Building a superpotential for a power plus a logarithm, one function at a time

In the continuum in three dimensions, H = −∇² + V(r) (ħ = 1, mass ½), with V(r) = √r + 4 ln r. Bound the lowest level E with ℓ = 0 and with ℓ = 1 by factorizing H. Errors are relative to the kinetic energy.

Bounds are rounded outwards (lower ones down, upper ones up). Errors come from the printed numbers, unless stated otherwise.

For ℓ = 0 and any φ(r), let A = d/dr − 1/r + φ. On reduced radial functions H = A†A + L, where L = V + φ′ + 2φ/r − φ², so E ≥ inf L (Barta), as A†A ≥ 0. If the solution of Au = 0 has a finite norm and energy, it gives the upper bound ⟨L⟩. Maximizing inf L is a convex problem. Of 28 candidate terms, each step adds the one that does best and can be rounded and proved in interval arithmetic, with near ties going to the shorter formula. A few of the others, picked by rank, are compared with it, using unrounded and uncertified optima. The tables give each step's bounds, L at a few radii, and the time to round and prove the lower bound. Errors are measured from the middle of the node count's interval.

1. Alone, a constant leaves an error of 41%. Using 1/(2 + r) instead would make it 1.6 times as large, and using r^(1/4) instead would make it 1.7 times as large. With φ = 1.5, L = 3/r − 2.25 + √r + 4 ln r ≥ 1.44, tightest at r ≈ 0.68. Here u = r exp(−1.5r).
2. Adding 1/(1 + r) removes 97% of the error. That gain would be 97% as large with e^(−r), 83% with r e^(−0.25r²) and under 1% with 1/r. With φ = 2.86 − 2.582/(1 + r), L = 5.72/r − 8.1796 + √r + 4 ln r − 5.164/(r(1 + r)) + 14.76904/(1 + r) − 4.084724/(1 + r)² ≥ 2.321, tightest at r ≈ 0.30 and 1.1. Here u = r (1 + r)^(2.582) exp(−2.86r).
3. Adding r/√(1 + r²) removes 72% of the error. That gain would be 62% as large with r e^(−4r²), 23% with e^(−2r) and under 1% with 1/r. With φ = 3.76 − 3.54/(1 + r) − 0.587r/√(1 + r²), L = 7.52/r − 14.1376 + √r + 4 ln r − 1.761/√(1 + r²) + 4.41424r/√(1 + r²) − 7.08/(r(1 + r)) + 26.6208/(1 + r) − 0.344569r²/(1 + r²) − 4.15596r/((1 + r)√(1 + r²)) − 8.9916/(1 + r)² + 0.587r²/(1 + r²)^(3/2) ≥ 2.3436, tightest at r ≈ 0.38 and 1.5.
4. Adding r/√(0.04 + r²) removes 50% of the error. That gain would be 83% as large with 1/(0.2 + r). With φ = 3.7 − 3.55/(1 + r) − 0.602r/√(1 + r²) + 0.0752r/√(0.04 + r²), φ′ = 3.55/(1 + r)² − 0.602/(1 + r²)^(3/2) + 0.376/(1 + 25r²)^(3/2) and L ≥ 2.3479, tightest at r ≈ 0.70 and 1.4.
5. Adding r e^(−4r²) removes 48% of the error. That gain would be 61% as large with r^(1/4). With φ = 3.87 − 3.746/(1 + r) − 0.755r/√(1 + r²) + 0.1129r/√(0.04 + r²) − 0.038r e^(−4r²), φ′ = 3.746/(1 + r)² − 0.755/(1 + r²)^(3/2) + 0.5645/(1 + 25r²)^(3/2) + 0.038(8r² − 1)e^(−4r²) and L ≥ 2.35, tightest at r ≈ 0.13, 0.47, 1.0 and 1.5.

A validated node count gives 2.35228061 < E < 2.35228062, with a kinetic energy near 2.23.
step | lower | error | upper | error | L(0.1) | L(0.47) | L(0.87) | L(1.4) | L(2) | time
1 | 1.44 | 41% | 2.51 | 7.1% | 18.86 | 1.80 | 1.57 | 2.42 | 3.44 | 7 ms
2 | 2.321 | 1.4% | 2.35287 | 0.026% | 3.231 | 2.338 | 2.326 | 2.343 | 2.476 | 20 ms
3 | 2.3436 | 0.39% | 2.352350 | 0.0031% | 2.888 | 2.3438 | 2.3467 | 2.3439 | 2.3597 | 60 ms
4 | 2.3479 | 0.20% | 2.352306 | 0.0011% | 2.4455 | 2.3517 | 2.3487 | 2.3479 | 2.3658 | 0.1 s
5 | 2.35 | 0.10% | 2.3522903 | 0.00043% | 2.3631 | 2.3501 | 2.3505 | 2.3502 | 2.3575 | 0.2 s

Refitting without one term multiplies the final unrounded error by 31 (a constant), 27 (1/(1 + r)), 7.7 (r/√(1 + r²)), 3.6 (r/√(0.04 + r²)) and 2.0 (r e^(−4r²)). At step 5 the dual optimum (uncertified), the lowest-energy distribution that these terms can't rule out, puts probabilities 0.020, 0.409, 0.270 and 0.301 at r ≈ 0.126, 0.495, 1.00 and 1.51. Its ⟨r⟩ ≈ 0.929 and ⟨V⟩ ≈ 0.115 compare with the true 0.929 and 0.119.

For ℓ = 1, L = V + φ′ + 4φ/r − φ².

1. Alone, a constant leaves an error of 21%. Using 1/(5 + r) instead would make it 1.5 times as large, and using e^(−0.2r) instead would make it 1.6 times as large. With φ = 1.5, L = 6/r − 2.25 + √r + 4 ln r ≥ 4.55, tightest at r ≈ 1.3. Here u = r² exp(−1.5r).
2. Adding 1/(2 + r) removes 98% of the error. That gain would be 98% as large with e^(−0.5r). With φ = 3.06 − 5.4375/(2 + r), L = 12.24/r − 9.3636 + √r + 4 ln r − 21.75/(r(2 + r)) + 33.2775/(2 + r) − 24.12890625/(2 + r)² ≥ 5.0354, tightest at r ≈ 0.82 and 1.9. Here u = r² (2 + r)^(5.4375) exp(−3.06r).
3. Adding r e^(−r²) removes 64% of the error. That gain would be 99.5% as large with r e^(−2r). With φ = 3.13 − 5.713/(2 + r) + 0.0533r e^(−r²), L = 12.52/r − 9.7969 + √r + 4 ln r − 22.852/(r(2 + r)) + 35.76338/(2 + r) − 26.925369/(2 + r)² + 0.2665e^(−r²) − 0.333658r e^(−r²) − 0.1066r²e^(−r²) + 0.6090058r e^(−r²)/(2 + r) − 0.00284089r²e^(−2r²) ≥ 5.0411, tightest at r ≈ 0.57, 1.4 and 2.3.

A validated node count gives 5.0442528 < E < 5.0442529, with a kinetic energy near 2.31.
step | lower | error | upper | error | L(0.4) | L(0.97) | L(1.5) | L(2.2) | L(3) | time
1 | 4.55 | 21% | 5.140 | 4.1% | 9.72 | 4.80 | 4.60 | 5.11 | 5.88 | 6 ms
2 | 5.0354 | 0.38% | 5.04436 | 0.0046% | 5.224 | 5.0374 | 5.0383 | 5.0386 | 5.0832 | 30 ms
3 | 5.0411 | 0.14% | 5.044272 | 0.00083% | 5.0781 | 5.0460 | 5.0412 | 5.0414 | 5.0550 | 70 ms

At step 3 the dual optimum (uncertified), the lowest-energy distribution that these terms can't rule out, puts probabilities 0.1268, 0.6101 and 0.2631 at r ≈ 0.5902, 1.467 and 2.226. Its ⟨r⟩ ≈ 1.56 and ⟨V⟩ ≈ 2.74 compare with the true 1.57 and 2.74.

These factorizations alone put the excitation energy between 2.6888 and 2.6943.